Energy bounds for the spin-3/2 transverse-field Ising chain with bonds from the substitution A → AB, B → AAAB

An infinite chain has spins Sₙ of length 3/2 (ħ = 1). A bond of type A adds −SˣₙSˣₙ₊₁ to H, and one of type B adds −0.5 SˣₙSˣₙ₊₁. Each site adds −0.75 Sᶻₙ. The letters are those of the infinite word that A → AB, B → AAAB generates. Bound the ground-state energy per site, e.

Bounds are rounded outwards (lower ones down, upper ones up). Gaps come from the printed bounds.

The word begins ABAAABABABABAAABABAAABAB. The letter counts transform by [[1, 3], [1, 1]], with leading eigenvalue 1 + √3, so A and B have frequencies (3 − √3)/2 and (−1 + √3)/2. Counting longer words in the substituted ones gives theirs likewise. Share each term equally among the windows of three spins that hold it. H is the sum of the windows' operators, so e is at least the mean of their lowest levels.

bonds | frequency | operator | lowest level
AA | 2 − √3 | −0.5 Sˣ₁Sˣ₂ − 0.5 Sˣ₂Sˣ₃ − 0.25 Sᶻ₁ − 0.25 Sᶻ₂ − 0.25 Sᶻ₃ | −2.4050
AB | (−1 + √3)/2 | −0.5 Sˣ₁Sˣ₂ − 0.25 Sˣ₂Sˣ₃ − 0.25 Sᶻ₁ − 0.25 Sᶻ₂ − 0.25 Sᶻ₃ | −1.9086
BA | (−1 + √3)/2 | −0.25 Sˣ₁Sˣ₂ − 0.5 Sˣ₂Sˣ₃ − 0.25 Sᶻ₁ − 0.25 Sᶻ₂ − 0.25 Sᶻ₃ | −1.9086

So e ≥ −2.0417.

On four spins equal shares give −2.0413. Shares may depend on the word, if they still add up along the chain. These optimized and rounded ones do better:

bonds | frequency | operator | lowest level
AAA | (2 − √3)/2 | −0.06 Sˣ₁Sˣ₂ − 0.88 Sˣ₂Sˣ₃ − 0.06 Sˣ₃Sˣ₄ − 0.02 Sᶻ₁ − 0.36 Sᶻ₂ − 0.34 Sᶻ₃ − 0.03 Sᶻ₄ | −2.3921
AAB | (2 − √3)/2 | −0.06 Sˣ₁Sˣ₂ − 0.94 Sˣ₂Sˣ₃ − 0.24 Sˣ₃Sˣ₄ − 0.02 Sᶻ₁ − 0.38 Sᶻ₂ − 0.6 Sᶻ₃ − 0.13 Sᶻ₄ | −3.0545
ABA | (−1 + √3)/2 | −0.02 Sˣ₂Sˣ₃ − 0.01 Sᶻ₄ | −0.0600
BAA | (2 − √3)/2 | −0.24 Sˣ₁Sˣ₂ − 0.94 Sˣ₂Sˣ₃ − 0.06 Sˣ₃Sˣ₄ − 0.12 Sᶻ₁ − 0.6 Sᶻ₂ − 0.36 Sᶻ₃ − 0.03 Sᶻ₄ | −3.0457
BAB | (−3 + 2√3)/2 | −0.24 Sˣ₁Sˣ₂ − Sˣ₂Sˣ₃ − 0.24 Sˣ₃Sˣ₄ − 0.12 Sᶻ₁ − 0.62 Sᶻ₂ − 0.62 Sᶻ₃ − 0.13 Sᶻ₄ | −3.7083

So e ≥ −2.0203.

From above, cut the chain into blocks in symmetrized ground states, so that cut bonds average to zero. For example, open blocks have ground energies −2.866 for A, −2.360 for B, −7.581 for AAA, −6.718 for AAB, −6.566 for ABA and −5.861 for BAB. Optimized cuts give e ≤ −1.433 for blocks of up to 2 spins, −1.721 for 4, −1.842 for 6 and −1.887 for 8. With up to six, the main blocks are AAABA (51% of the spins), ABAAA (29%) and ABABA (15%). After 7 substitutions A and B become blocks of 896 and 1552 spins that tile the chain with the frequencies of A and B. On them, matrix-product states of bond dimension 16 have energies of at most −1803.487 and −3124.737, so the mean energy over the mean length gives e ≤ −2.01309.

In the optimized lower bounds below, each window may pass to the next any operator on their common spins, which can beat the shares printed above. A gap is the distance to −2.01309, as a fraction of |e| ≈ 2.01309.

spins | words | equal shares | gap | optimized | gap | time
3 | 3 | −2.0417 | 1.4% | −2.0144 | 0.065% | 0.1 s
4 | 5 | −2.0413 | 1.4% | −2.01395 | 0.043% | 10 s

Hence −2.01395 ≤ e ≤ −2.01309. The lower bound comes from the optimized windows of four spins in this table, by a separate certificate that is not printed.